9 repelling beads joined by 13 springs

Classical beads a to i move in a plane. Each of the springs ab, ac, ai, bc, bf, cd, ch, de, df, ef, ei, fg, gh has the energy r²/2, and each of the 36 pairs of beads adds 1/r, r being their distance. Springs can cross. Enclose the lowest energy E₀.

Bounds are rounded outwards (lower ones down, upper ones up), the best c down, and energies in other dimensions up. Unless stated otherwise, gaps come from the printed bounds.

For any w > 0, 1/r ≥ m(w) − wr²/2 with m = (3/2)w^(1/3), and equality at w = 1/r³. Giving each pair a weight w leaves Σ m(w) plus a quadratic form in the positions, with the matrix Ω = L − L(w), where L is the springs' graph Laplacian and L(w) that of the weights. So Ω ⪰ 0 proves E₀ ≥ Σ m(w).

Equal weights. The degrees are 3, 3, 4, 3, 3, 4, 2, 2, 2, and det(λ − L) = λ(λ⁴ − 13λ³ + 56λ² − 90λ + 45)(λ⁴ − 13λ³ + 60λ² − 116λ + 79). Its lowest nonzero root, 0.9316, must cover the eigenvalue 9w of L(w), so w = 0.1035 (rounded down) and E₀ ≥ 25.35.

Paths. There are 13, 19, 4 pairs at graph distances D = 1, 2, 3. Try w = c/D³. By Cauchy–Schwarz a pair's r² is at most D times the sum of r² along a shortest path, so it loads each spring there by c/D², shared equally among such paths. The loads, divided by c, are
ch fg: 1 + 4/4 + 2/9 = 2.2222
bf cd: 1 + 4/4 + (1/2)/9 = 2.0556
ac ef: 1 + 3/4 + (3/2)/9 = 1.9167
ai ei: 1 + 3/4 + 1/9 = 1.8611
gh: 1 + 2/4 + 1/9 = 1.6111
ab de: 1 + 2/4 + (1/2)/9 = 1.5556
bc df: 1 + 2/4 = 1.5
Loads up to 1 keep Ω ⪰ 0, so c ≈ 0.4500. The unrounded c gives m ≈ 1.1495, 0.5747, 0.3832 and E₀ ≥ 27.39. Testing Ω directly allows c = 0.5688, for 29.62.

Free weights. E is convex in the Gram matrix of the beads, so its minimum in 8 dimensions is easy to find, and its unrounded distances give the best w, here rounded down.
pairs | D | r | w | m | r in 2D
ab de | 1 | 1.123 | 0.705 | 1.3350 | 0.96
ac ef | 1 | 1.338 | 0.417 | 1.1206 | 1.52
ai ei | 1 | 1.299 | 0.456 | 1.1546 | 1.37
bc df | 1 | 1.090 | 0.771 | 1.3754 | 0.80
bf cd | 1 | 1.360 | 0.397 | 1.1024 | 1.55
ch fg | 1 | 1.409 | 0.357 | 1.0641 | 1.38
gh | 1 | 1.192 | 0.59 | 1.2581 | 1.19
ad be | 2 | 1.897 | 0.146 | 0.7898 | 1.76
ae | 2 | 1.884 | 0.149 | 0.7952 | 2.11
af ce | 2 | 2.078 | 0.111 | 0.7209 | 2.44
ah eg | 2 | 2.699 | 0.0508 | 0.5555 | 2.89
bd | 2 | 1.757 | 0.184 | 0.8532 | 1.02
bg dh | 2 | 2.111 | 0.106 | 0.7099 | 2.34
bh dg | 2 | 2.007 | 0.123 | 0.7460 | 2.06
bi di | 2 | 1.978 | 0.129 | 0.7579 | 1.74
cf | 2 | 1.565 | 0.261 | 0.9586 | 1.74
cg fh | 2 | 1.962 | 0.132 | 0.7637 | 1.99
ci fi | 2 | 2.279 | 0.0844 | 0.6580 | 2.53
ag eh | 3 | 3.028 | 0.036 | 0.4953 | 3.30
gi hi | 3 | 3.587 | 0.0216 | 0.4177 | 3.77
Ω has the diagonal 0.929, 0.439, 1.47, 0.439, 0.929, 1.47, 0.584, 0.584, 0.618, and exact elimination finds only the positive pivots 0.929, 0.345, 0.607, 0.171, 0.03, 0.278, 0.006, 0.002. So E₀ ≥ 31.39. Weights of 14 digits (<0.01 s) give 31.41, and with the best of 150 descents in 2D,
31.41 ≤ E₀ ≤ 32.29.

Relative to the upper bound, the gap is 21% with equal weights, 15% with paths, 8.3% with the best c and 2.7% with free weights. The relaxed optimum spans 3 dimensions (numerically), with Σx² = 11.1, 3.95, 1.31 along its principal axes. The trial has Σx² = 13.0, 4.97. Of the gap, from unrounded values, 12.2% is the quadratic form Ω, and the tangents lose 87.8%, led by the rows of bc (28.4%), bd (25.8%) and ab (7.1%). The best energies found in 1D (39.52) and in 3D (31.42) obey the same bound.